Degenerate orbitals and ferromagnetism on a graph of seven sites and 13 bonds

N electrons have the one-particle Hamiltonian T for each spin, and a repulsion U > 0 on every site. Find the lowest eigenvalue E₀ and all ground states for
  (a) T = (2c₁†c₂ + 3c₁†c₃ + c₁†c₄ + c₁†c₅ + c₁†c₆ + c₁†c₇ + 2c₂†c₃ + c₂†c₄ + c₂†c₅ + c₂†c₇ + c₃†c₄ + c₃†c₆ + 2c₃†c₇ + h.c.) + 3c₁†c₁ + 2c₂†c₂ + 3c₃†c₃ + c₇†c₇; N = 2
  (b) T = (3c₁†c₂ + 6c₁†c₃ + 2c₁†c₄ + c₁†c₅ + 2c₁†c₆ + 2c₁†c₇ + 2c₂†c₃ + c₂†c₄ + c₂†c₅ + 2c₂†c₇ + c₃†c₄ + c₃†c₆ + 3c₃†c₇ + h.c.) + 12c₁†c₁ + 2c₂†c₂ + 3c₃†c₃ + 4c₇†c₇; N = 2
  (c) T = (3c₁†c₂ + 5c₁†c₃ + c₁†c₄ + 2c₁†c₅ + 2c₁†c₆ + c₁†c₇ + 6c₂†c₃ + 2c₂†c₄ + 2c₂†c₅ + 2c₂†c₇ + c₃†c₄ + 4c₃†c₆ + 4c₃†c₇ + h.c.) + 5c₂†c₂ + 9c₃†c₃ − 3c₄†c₄ − 2c₇†c₇; N = 2
  (d) T = (3c₁†c₂ + 6c₁†c₃ + 4c₁†c₄ + 2c₁†c₅ + c₁†c₆ + c₁†c₇ + 4c₂†c₃ + 2c₂†c₄ + 2c₂†c₅ + 2c₂†c₇ + 4c₃†c₄ + c₃†c₆ + 2c₃†c₇ + h.c.) − c₂†c₂ − 3c₄†c₄ − 3c₅†c₅ − 6c₆†c₆ − 5c₇†c₇; N = 2

(a) With b = c₁ + c₂ + c₃ + c₄, c₁ + c₂ + c₅, c₁ + c₃ + c₆, c₁ + c₃ + c₇, c₂ + c₃ + c₇, Σ b†b has T's hoppings and the diagonal (4, 3, 4, 1, 1, 1, 2). So T = Σ b†b − Σ c†c, and as the squares and the repulsion are nonnegative, E₀ ≥ −N = −2. Equality requires that no site is doubly occupied, and that all electrons are in orbitals that every b annihilates. These are spanned by
  φ₁ = (−1, −1, 1, 1, 2, 0, 0)
  φ₂ = (0, 0, −1, 1, 0, 1, 1)
Filling each with spin up reaches the bound. Sites 5 and 7 belong to one orbital each, so in a ground state each orbital has just one electron. Where two orbitals overlap, avoiding double occupancy then makes their spins symmetric (Mielke and Tasaki). Some of the overlaps link φ₁ and φ₂ at site 3, so the ground states are one multiplet of spin 1, at E₀ = −2.

(b) With b = 2c₁ + c₂ + c₃ + c₄, c₁ + c₂ + c₅, 2c₁ + c₃ + c₆, 2c₁ + c₃ + c₇, c₂ + c₃ + 2c₇, Σ b†b has T's hoppings and the diagonal (13, 3, 4, 1, 1, 1, 5). So T = Σ b†b − Σ c†c, and E₀ ≥ −N = −2. The null orbitals are
  φ₁ = (−1, −2, 2, 2, 3, 0, 0)
  φ₂ = (1, −1, −5, 4, 0, 3, 3)
Sites 5 and 7 belong to one orbital each. Some of the overlaps link φ₁ and φ₂ at site 1, so the ground states are one multiplet of spin 1, at E₀ = −2.

(c) With b = c₁ + 2c₂ + c₃ + c₄, c₁ + c₂ + 2c₅, c₁ + 2c₃ + 2c₆, c₁ + 2c₃ + c₇, 2c₂ + 2c₃ + c₇, Σ b†b has T's hoppings and the diagonal (4, 9, 13, 1, 4, 4, 2). So T = Σ b†b − 4Σ c†c, and E₀ ≥ −4N = −8. The null orbitals are
  φ₁ = (−4, −2, 2, 6, 3, 0, 0)
  φ₂ = (0, 0, −1, 1, 0, 1, 2)
Sites 5 and 7 belong to one orbital each. Some of the overlaps link φ₁ and φ₂ at site 3, so the ground states are one multiplet of spin 1, at E₀ = −8.

(d) With b = 2c₁ + c₂ + 2c₃ + 2c₄, c₁ + c₂ + 2c₅, c₁ + c₃ + c₆, c₁ + c₃ + c₇, 2c₂ + c₃ + c₇, Σ b†b has T's hoppings and the diagonal (7, 6, 7, 4, 4, 1, 2). So T = Σ b†b − 7Σ c†c, and E₀ ≥ −7N = −14. The null orbitals are
  φ₁ = (−4, −2, 4, 1, 3, 0, 0)
  φ₂ = (0, 0, −1, 1, 0, 1, 1)
Sites 5 and 7 belong to one orbital each. Some of the overlaps link φ₁ and φ₂ at site 3, so the ground states are one multiplet of spin 1, at E₀ = −14.